Proving the ground-state spin of a Möbius ladder with 4 rungs as a hopping varies

The eight sites have one orbital each, and the 12 bonds are 1–2–…–8, 1–5, 1–8, 2–6, 3–7 and 4–8. The Hamiltonian is H = −t Σ hᵢⱼ + U Σ nᵢ↑nᵢ↓, where hᵢⱼ = Σσ (c†ᵢσ cⱼσ + h.c.) hops along a bond. Here t = 1 and U = 4, so energies are in units of t.

Let H(λ) be this Hamiltonian with the hopping on 1–5, 2–6, 3–7 and 4–8 multiplied by λ. E(S) is the finite model's lowest energy with four electrons and total spin S. Which spin is lowest at each point of 0.4 ≤ λ ≤ 1?

Lower bounds are rounded down, intervals where the spin is proved are rounded inwards, and those that contain a crossing outwards. Percentages come from the printed intervals.

Values on a grid prove nothing in between, but each E is a minimum of functions linear in λ, and so is concave. It therefore lies above the chord through any two lower bounds, between their points, and below the straight line ⟨H(λ)⟩ of any one trial state, whose slope is that state's hopping energy on the scaled bonds per unit λ. The lower bounds below come from verified Cholesky factorizations (the numbers of multiplets are 336 for S = 0 and 378 for S = 1; 0.6 s in all), and the lines from the lowest state at each point, rounded upwards.

λ | E(0) ≥ | line above E(0) | E(1) ≥ | line above E(1) | other spins ≥
0.4 | −5.7418 | −5.721 − 0.0516λ | −5.9483 | −5.9465 − 0.0042λ | −4.8285
0.66 | −5.9388 | −4.919 − 1.5449λ | −5.9706 | −5.649 − 0.487λ | −4.8285
0.7 | −6.0045 | −4.7848 − 1.7422λ | −6.0083 | −4.8889 − 1.599λ | −4.8285
0.72 | −6.0403 | −4.714 − 1.842λ | −6.0487 | −4.3086 − 2.4166λ | −4.8543
0.733 | −6.0810 | −3.3467 − 3.7302λ | −6.0828 | −4.02 − 2.814λ | −4.8803
0.74 | −6.1071 | −3.344 − 3.7338λ | −6.1031 | −3.9038 − 2.9718λ | −4.8943
0.8 | −6.3321 | −3.3222 − 3.7622λ | −6.3021 | −3.495 − 3.5087λ | −5.0143
1 | −7.0917 | −3.2635 − 3.828λ | −7.0349 | −3.2912 − 3.7435λ | −5.4143

The lines above E(1) from λ = 0.4 and 0.66 meet at λ ≈ 0.6162, at a height of −5.9491. The nearest rival chord, under E(0), is at −5.9056 there and clears both ends too, so S = 1 on that whole interval. Between λ = 0.72 and 0.7, the chord under E(0) minus the line −4.3086 − 2.4166λ above E(1) goes from 0.008252 to −0.00428, which gives S = 1 from 0.72 down to 0.707. Between λ = 0.74 and 0.733, the chord under E(1) minus the line −3.344 − 3.7338λ above E(0) goes from 0.003912 to −0.0019246, which gives S = 0 from 0.74 down to 0.736. The points were chosen one at a time, each near the middle of a long stretch that was still open. Using every interval's chords and the lines from its two ends, they decide this much:

point added | proved | share of the range left open
0.4 and 1 | S = 1 on (0.4, 0.491); S = 0 on (0.972, 1) | 80%
0.8 | S = 1 on (0.4, 0.54); S = 0 on (0.79, 1) | 42%
0.7 | S = 1 on (0.4, 0.636) and (0.695, 0.702); S = 0 on (0.764, 1) | 20%
0.74 | S = 1 on (0.4, 0.636) and (0.695, 0.703); S = 0 on (0.738, 1) | 16%
0.66 | S = 1 on (0.4, 0.703); S = 0 on (0.738, 1) | 5.8%
0.72 | S = 1 on (0.4, 0.7289); S = 0 on (0.7362, 1) | 1.2%
0.733 | S = 1 on (0.4, 0.7348); S = 0 on (0.7353, 1) | 0.083%

The triplet and the singlet cross somewhere in 0.7348 ≤ λ ≤ 0.7353. At λ = 0.733 their lines' slopes are −2.814 and −3.7302, so raising λ favours the singlet.